Spectral gap of a quantum graph with eight vertices and 15 wires

The wires are AC, BC, EH, FH of length 1; AB, AD, AH, BD, CF, DE, DG, EF, EG of length 2; BH, CG of length 3. The Hamiltonian is −d²/dx², with ψ continuous and outgoing slopes that add up to zero at each vertex, so λ₁ = 0. Bound the gap λ₂. How far does it rise when two vertices are merged?

Bounds are rounded outwards (lower ones down, upper ones up). Percentages and ratios come from the printed bounds.

No single cut disconnects the graph, so rearrangement compares it with a ring of the same length 28: λ₂ ≥ π²/196 ≥ 0.0503.

From above, take ψ linear on each wire, with A = −5, B = −6, C = −4, D = 4, E = 4, F = −3, G = 12, H = −3.

wire | ℓ | ∫ψ′² | ∫ψ | ∫ψ²
AB | 2 | 1/2 | −11 | 182/3
AC | 1 | 1 | −9/2 | 61/3
AD | 2 | 81/2 | −1 | 14
AH | 2 | 2 | −8 | 98/3
BC | 1 | 4 | −5 | 76/3
BD | 2 | 50 | −2 | 56/3
BH | 3 | 3 | −27/2 | 63
CF | 2 | 1/2 | −7 | 74/3
CG | 3 | 256/3 | 12 | 112
DE | 2 | 0 | 8 | 32
DG | 2 | 32 | 16 | 416/3
EF | 2 | 49/2 | 1 | 26/3
EG | 2 | 32 | 16 | 416/3
EH | 1 | 49 | 1/2 | 13/3
FH | 1 | 0 | −3 | 9
all | 28 | 973/3 | −3/2 | 2108/3

With its mean removed, λ₂ ≤ (973/3)/(2108/3 − (−3/2)²/28) = 108976/236069 ≤ 0.4617.

On all such functions, ∫ψ′² − 0.45∫ψ² has the diagonal (1.45, 1.133, 1.783, 0.8, 1.45, 1.25, 0.2833, 1.783) and the off-diagonals −1.075 for ℓ = 1, −0.65 for ℓ = 2 and −0.5583 for ℓ = 3. Of its pivots 1.45, 0.842, −1.89, 2.07, 1.25, 1.06, 0.110, 0.379, one is negative, so these functions' gap exceeds 0.45. The rest of a general ψ vanishes at the vertices, adds its energy without a cross term, and costs at least π²/9. By Cauchy–Schwarz, 1/λ₂ ≤ 1/0.45 + 9/π², so λ₂ ≥ 0.3190. Dividing the wires into equal elements, the same two arguments give:

length | nodes | lower | upper | width/upper | time
1 | 21 | 0.387 | 0.404 | 4.2% | 2 ms
1/2 | 49 | 0.3901 | 0.3941 | 1.0% | 3 ms
1/4 | 105 | 0.39071 | 0.39169 | 0.25% | 7 ms
1/8 | 217 | 0.39084 | 0.39109 | 0.064% | 30 ms

On a wire of length ℓ, a solution of energy k² is fixed by its end values, which allows an exact count. The number of levels below k² is Σ⌊kℓ/π⌋ plus the number of negative Gaussian pivots of the vertex matrix with diagonal Σ cot kℓ and off-diagonals −1/sin kℓ.

Here every kℓ is below π, so only the pivots count.

k | pivots, A to H | count
0.6252 | 2.38, 1.27, −3.23, 3.30, 2.04, 1.73, 0.187, 0.00077 | 1
0.62521 | 2.38, 1.27, −3.23, 3.30, 2.04, 1.73, 0.187, −0.00031 | 2

The count alone gives 0.390875 ≤ λ₂ ≤ 0.390888, and its lower bound is 7.8 times the first one.

Merging is one constraint, so the new gap lies between λ₂ and λ₃. The same count gives λ₃ ≤ 0.4518, and is repeated for seven of the 28 pairs, starting where the trial ψ differs most.

merged | trial ψ at its vertices | new λ₂ ≥ | new λ₂ ≤ | change of midpoint
B with G | −6, 12 | 0.44525 | 0.44526 | +14%
G with H | 12, −3 | 0.43906 | 0.43907 | +12%
A with E | −5, 4 | 0.40203 | 0.40204 | +2.9%
E with G | 4, 12 | 0.41799 | 0.41800 | +6.9%
E with H | 4, −3 | 0.44513 | 0.44514 | +14%
A with H | −5, −3 | 0.39088 | 0.39089 | unresolved
C with F | −4, −3 | 0.39108 | 0.39109 | +0.05%

Among these, the largest rise is 14%, for B with G.